Anticommuting sets for a compass model in a field on a pentagon

Each site has a spin ½ with Pauli matrices X, Y, Z, and a string is a product of these. Enclose the lowest eigenvalue E₀ of
  (a) H = −Y₁Y₂ − X₁X₅ − Z₂Z₃ − X₃X₄ − Z₄Z₅ − Y₁ − Y₂ − Y₃ − Y₄ − Y₅
  (b) H = −2Y₁Y₂ − 2Z₁Z₅ − 2X₂X₃ − 2Z₃Z₄ − 2X₄X₅ − Z₁ − Z₂ − Z₃ − Z₄ − Z₅

Bounds are rounded outwards (lower ones down, upper ones up). Percentages come from the rounded numbers as printed.

(a) Giving each term its own lowest eigenvalue, E₀ ≥ −10. These terms anticommute:
  Y₁Y₂ with X₁X₅, Z₂Z₃
  X₁X₅ with Z₄Z₅, Y₁, Y₅
  Z₂Z₃ with X₃X₄, Y₂, Y₃
  X₃X₄ with Z₄Z₅, Y₃, Y₄
  Z₄Z₅ with Y₄, Y₅
A sum Σ aP of mutually anticommuting strings squares to Σ a², so it is at least −√(Σ a²). Splitting the terms into such groups,
  −Z₂Z₃ − Y₃ − X₃X₄ ≥ −√(1 + 1 + 1) = −√3
  −X₁X₅ − Z₄Z₅ − Y₅ ≥ −√(1 + 1 + 1) = −√3
  −Y₁ − Y₂ − Y₁Y₂ − Y₄ ≥ −4 (term by term)
and E₀ ≥ −4 − 2√3 ≥ −7.4642.

Putting a = ⟨P⟩ gives Σ⟨P⟩² ≤ 1 on any such set. These inequalities can be added with weights, even where the sets overlap. The weighted sets
  1 × {Y₁Y₂, Z₂Z₃}
  2 × {Z₂Z₃, Y₂}
  2 × {Z₂Z₃, X₃X₄, Y₃}
  1 × {Y₁Y₂, X₁X₅}
  2 × {X₁X₅, Y₁}
  2 × {X₃X₄, Z₄Z₅, Y₄}
  2 × {X₁X₅, Z₄Z₅, Y₅}
add up to 2⟨Y₁Y₂⟩² + 5⟨X₁X₅⟩² + 5⟨Z₂Z₃⟩² + 4⟨X₃X₄⟩² + 4⟨Z₄Z₅⟩² + 2⟨Y₁⟩² + 2⟨Y₂⟩² + 2⟨Y₃⟩² + 2⟨Y₄⟩² + 2⟨Y₅⟩² ≤ 12. By Cauchy–Schwarz, with each squared coupling divided by its coefficient in that sum,
  ⟨H⟩² ≤ 12·(1/2 + 1/5 + 1/5 + 1/4 + 1/4 + 1/2 + 1/2 + 1/2 + 1/2 + 1/2) = 234/5,
so E₀ ≥ −6.8411.

For an upper bound, start from the state with Y₁ = Y₂ = Y₃ = Y₄ = Y₅ = 1. With c = cos θ and s = sin θ, U = exp(iθG/2) has U†PU = cP + i·sPG if P anticommutes with G. Apply U in turn for
  G = X₄Z₅, c₁ = 15/17, s₁ = −8/17
  G = Z₃X₄, c₂ = 12/13, s₂ = 5/13
  G = X₂Z₃, c₃ = 24/25, s₃ = −7/25
  G = Z₁X₅, c₄ = 24/25, s₄ = 7/25
Only products of the fixed strings have nonzero means in the starting state, so ⟨Y₁Y₂⟩ = c₃c₄ = 576/625, ⟨X₁X₅⟩ = s₄ = 7/25, ⟨Z₂Z₃⟩ = −s₃ = 7/25, ⟨X₃X₄⟩ = s₂c₃ = 24/65, ⟨Z₄Z₅⟩ = −s₁c₂c₄ = 2304/5525, ⟨Y₁⟩ = c₄ = 24/25, ⟨Y₂⟩ = c₃ = 24/25, ⟨Y₃⟩ = c₂c₃ = 288/325, ⟨Y₄⟩ = c₁c₂ = 180/221, ⟨Y₅⟩ = c₁c₄ = 72/85. This gives ⟨H⟩ = −576/625 − 7/25 − 7/25 − 24/65 − 2304/5525 − 24/25 − 24/25 − 288/325 − 180/221 − 72/85 ≤ −6.7355.

Hence −6.8411 ≤ E₀ ≤ −6.7355, a gap of 1.6% of the trial energy's depth below the spectrum's mean (at 0). Numerically (uncertified) E₀ ≈ −6.7543, so the lower bound has 82% of the slack. In the numerical ground state the sets have Σ⟨P⟩² ≈ 0.92, 1.00, 0.99, 0.92, 1.00, 0.99, 0.99. Equality in the bound would need, among other things, ⟨Y₄⟩ ≈ 0.88, ⟨X₁X₅⟩ ≈ 0.35 and ⟨Z₂Z₃⟩ ≈ 0.35, where that state has 0.83, 0.30 and 0.30.

(b) Term by term, E₀ ≥ −15. These terms anticommute:
  Y₁Y₂ with Z₁Z₅, X₂X₃, Z₁, Z₂
  Z₁Z₅ with X₄X₅
  X₂X₃ with Z₃Z₄, Z₂, Z₃
  Z₃Z₄ with X₄X₅
  X₄X₅ with Z₄, Z₅
Grouping the terms,
  −Z₂ − 2Y₁Y₂ − 2X₂X₃ ≥ −√(1 + 4 + 4) = −3
  −2X₄X₅ − 2Z₁Z₅ ≥ −√(4 + 4) = −2√2
  −Z₁ − Z₃ − Z₄ − 2Z₃Z₄ − Z₅ ≥ −6 (term by term)
and E₀ ≥ −9 − 2√2 ≥ −11.8285.

The weighted sets
  3 × {Y₁Y₂, Z₁}
  4 × {Y₁Y₂, X₂X₃, Z₂}
  3 × {X₂X₃, Z₃}
  4 × {X₂X₃, Z₃Z₄}
  2 × {Z₃Z₄, X₄X₅}
  3 × {X₄X₅, Z₄}
  3 × {X₄X₅, Z₅}
  4 × {Y₁Y₂, Z₁Z₅}
  2 × {Z₁Z₅, X₄X₅}
add up to 11⟨Y₁Y₂⟩² + 6⟨Z₁Z₅⟩² + 11⟨X₂X₃⟩² + 6⟨Z₃Z₄⟩² + 10⟨X₄X₅⟩² + 3⟨Z₁⟩² + 4⟨Z₂⟩² + 3⟨Z₃⟩² + 3⟨Z₄⟩² + 3⟨Z₅⟩² ≤ 28. By Cauchy–Schwarz,
  ⟨H⟩² ≤ 28·(4/11 + 4/6 + 4/11 + 4/6 + 4/10 + 1/3 + 1/4 + 1/3 + 1/3 + 1/3) = 18683/165,
so E₀ ≥ −10.6410.

For an upper bound, start from the state with Z₁ = Z₂ = Z₃ = Z₄ = Z₅ = 1. Apply U in turn for
  G = X₂Y₃, c₁ = 15/17, s₁ = −8/17
  G = X₁Y₂, c₂ = 12/13, s₂ = 5/13
  G = Y₄X₅, c₃ = 12/13, s₃ = −5/13
Then ⟨Y₁Y₂⟩ = s₂ = 5/13, ⟨Z₁Z₅⟩ = c₂c₃ = 144/169, ⟨X₂X₃⟩ = −s₁c₂ = 96/221, ⟨Z₃Z₄⟩ = c₁c₃ = 180/221, ⟨X₄X₅⟩ = −s₃ = 5/13, ⟨Z₁⟩ = c₂ = 12/13, ⟨Z₂⟩ = c₁c₂ = 180/221, ⟨Z₃⟩ = c₁ = 15/17, ⟨Z₄⟩ = ⟨Z₅⟩ = c₃ = 12/13. This gives ⟨H⟩ = −2·(5/13) − 2·(144/169) − 2·(96/221) − 2·(180/221) − 2·(5/13) − 12/13 − 180/221 − 15/17 − 12/13 − 12/13 ≤ −10.2064.

Hence −10.6410 ≤ E₀ ≤ −10.2064, a gap of 4.3% of the trial energy's depth below the spectrum's mean (at 0). Numerically E₀ ≈ −10.2544, so the lower bound has 89% of the slack. In the ground state the sets have Σ⟨P⟩² ≈ 0.99, 1.00, 0.99, 0.90, 0.84, 1.00, 1.00, 0.90, 0.84. Equality in the bound would need, among other things, ⟨X₄X₅⟩ ≈ 0.53, ⟨Y₁Y₂⟩ ≈ 0.48 and ⟨X₂X₃⟩ ≈ 0.48, where that state has 0.34, 0.42 and 0.42.